Bound states of a waveguide dead end with one lead

· A B · · · ·
· C D E F G H
· I · J K L ·
M N · O P · ·
· Q R S · · ·
· · ↓ · · · ·

A to S are unit squares. The arrow continues its row or column to infinity. With hard walls, bound the eigenvalues λₙ of −∇² below the continuum.

Bounds are rounded outwards (lower ones down, upper ones up). Gaps and binding energies come from the printed numbers.

The lead is 1 wide, so the continuum's edge is π² = 9.869604. Hersch's method gives each shared border its own number p, and adds p∫ψ² over that border to the energy on one side and −p∫ψ² on the other, which changes nothing in total. Each piece then separates into intervals with these Robin coefficients at their ends (∞ at walls), and λ₁ is at least the lowest piece's level. The table gives each interval's two coefficients and its ground state, with rounded constants and coordinates measured within the piece, and adds up the exact levels, each rounded down.

piece | x ends: ground state | y ends: ground state | level ≥
A | (∞, −1.15): sinh(0.681x) | (0.23, ∞): sin(1.70(1−y)) | −0.47 + 2.90 = 2.43
B | (1.15, ∞): sin(2.08(1−x)) | (−1.55, ∞): sinh(1.36(1−y)) | 4.31 − 1.85 = 2.46
C | (∞, −0.46): sin(1.21x) | (2.7, −0.23): sin(0.991y + 0.35) | 1.45 + 0.98 = 2.43
D | (0.46, −1.45): cosh(1.53x + 0.31) | (∞, 1.55): sin(2.19y) | −2.33 + 4.78 = 2.45
E | (1.45, −0.39): sin(0.603x + 0.39) | (−0.19, ∞): sin(1.44(1−y)) | 0.36 + 2.07 = 2.43
F | (0.39, 0.59): cos(0.947x − 0.39) | (−0.42, ∞): sin(1.25(1−y)) | 0.89 + 1.55 = 2.44
G | (−0.59, 2.75): sin(0.557(1−x) + 0.20) | (−0.16, ∞): sin(1.46(1−y)) | 0.30 + 2.13 = 2.43
H | (−2.75, ∞): sinh(2.73(1−x)) | (∞, ∞): sin(πy) | −7.44 + 9.86 = 2.42
I | (∞, ∞): sin(πx) | (0.26, −2.7): cosh(2.72y + 0.096) | 9.86 − 7.40 = 2.46
J | (∞, −0.33): sin(1.33x) | (0.56, 0.19): cos(0.824y − 0.60) | 1.76 + 0.67 = 2.43
K | (0.33, 1.11): cos(1.09x − 0.29) | (1.06, 0.42): cos(1.12y − 0.76) | 1.18 + 1.25 = 2.43
L | (−1.11, ∞): sinh(0.581(1−x)) | (∞, 0.16): sin(1.67y) | −0.34 + 2.77 = 2.43
M | (∞, −2.75): sinh(2.73x) | (∞, ∞): sin(πy) | −7.44 + 9.86 = 2.42
N | (2.75, ∞): sin(2.42(1−x)) | (−1.73, −0.26): cosh(1.85(1−y) − 0.14) | 5.85 − 3.42 = 2.43
O | (∞, −0.08): sin(1.52x) | (1.75, −0.56): sin(0.387y + 0.22) | 2.30 + 0.14 = 2.44
P | (0.08, ∞): sin(1.62(1−x)) | (∞, −1.06): sinh(0.427y) | 2.62 − 0.19 = 2.43
Q | (∞, −1.73): sinh(1.59x) | (∞, 1.73): sin(2.23y) | −2.54 + 4.97 = 2.43
R | (1.73, −1.84): cosh(1.84x + 1.7) | (2.73, ∞): sin(2.42(1−y)) | −3.40 + 5.84 = 2.44
S | (1.84, ∞): sin(2.26(1−x)) | (∞, −1.75): sinh(1.62y) | 5.08 − 2.62 = 2.46

The lead at R, with p = −2.73, has π² − 2.73² ≥ 2.41. So λ₁ ≥ 2.41.

Cutting off a lead 1.5 widths down with a Robin wall of coefficient κ leaves a tail that costs at least its threshold minus κ². So λₙ is at least the smaller of that and the cut region's n-th level, which finite elements bound by Lehmann–Goerisch. The same functions, with tails that decay at the rate κ, give upper bounds. Binding is the edge minus the upper bound.

n | κ | lower | upper | binding/edge | gap/binding
1 | 2.689 | 2.63300 | 2.63302 | 73.3% | 0.00028%
2 | 2.324 | 4.46609 | 4.46615 | 54.7% | 0.0011%
3 | 2.149 | 5.24848 | 5.24853 | 46.8% | 0.0011%
4 | 1.83 | 6.51802 | 6.51824 | 34.0% | 0.0066%
5 | 1.624 | 7.23020 | 7.23066 | 26.7% | 0.017%
6 | 1.307 | 8.15862 | 8.15898 | 17.3% | 0.021%
7 | 0.806 | 9.21923 | 9.21965 | 6.59% | 0.065%

Neumann cuts at the arrows' tails leave level 8 at or above 9.978, so exactly seven levels lie below the edge. The maps give the trial probabilities in percent (uncertified), with the sign of ψ, or ± where both signs matter.

n = 1, with under 1% in the lead:
 · <1 <1  ·  ·  ·  ·
 · <1 <1  8 17  5 <1
 · <1  · 18 35  6  ·
<1 <1  ·  5  6  ·  ·
 · <1 <1 <1  ·  ·  ·

n = 2, with under 1% in the lead:
  · +20 +21   ·   ·   ·   ·
  · +27 +29  +2  <1  <1  <1
  ·  +1   ·  <1  <1  <1   ·
 <1  <1   ·  <1  <1   ·   ·
  ·  <1  <1  <1   ·   ·   ·

n = 3, with under 1% in the lead:
  ·  <1  <1   ·   ·   ·   ·
  ·  <1  <1  <1 −13 −19  −1
  ·  <1   · +13 ±10 −12   ·
 <1  <1   · +20 +11   ·   ·
  ·  <1  <1  +1   ·   ·   ·

n = 4, with under 1% in the lead:
  ·  −1  <1   ·   ·   ·   ·
  ·  −1  ±2 +30  ±9  −8  −1
  ·  <1   · +11  ±8  −9   ·
 <1  <1   ·  −9  −8   ·   ·
  ·  <1  −1  −2   ·   ·   ·

n = 5, with 7% in the lead:
  ·  <1  <1   ·   ·   ·   ·
  ·  <1  <1  +1  +1  <1  <1
  ·  +2   ·  <1  −1  <1   ·
 +3 +21   ·  ±1  −1   ·   ·
  · +21 +34  +7   ·   ·   ·

n = 6, with 5% in the lead (rounding makes the sum 101%):
  ·  <1  <1   ·   ·   ·   ·
  ·  +1  −1  −1  −1  −1  <1
  ·  +8   ·  <1  +2  <1   ·
 +8 +37   ·  −3  +1   ·   ·
  ·  +4 −17 −11   ·   ·   ·

n = 7, with 4% in the lead:
  ·  +2  <1   ·   ·   ·   ·
  ·  +1  −4  −8  ±2 −18  −4
  ·  −1   ·  ±2 +20  ±2   ·
 −1  −3   · −16  ±2   ·   ·
  ·  +1  +5  −4   ·   ·   ·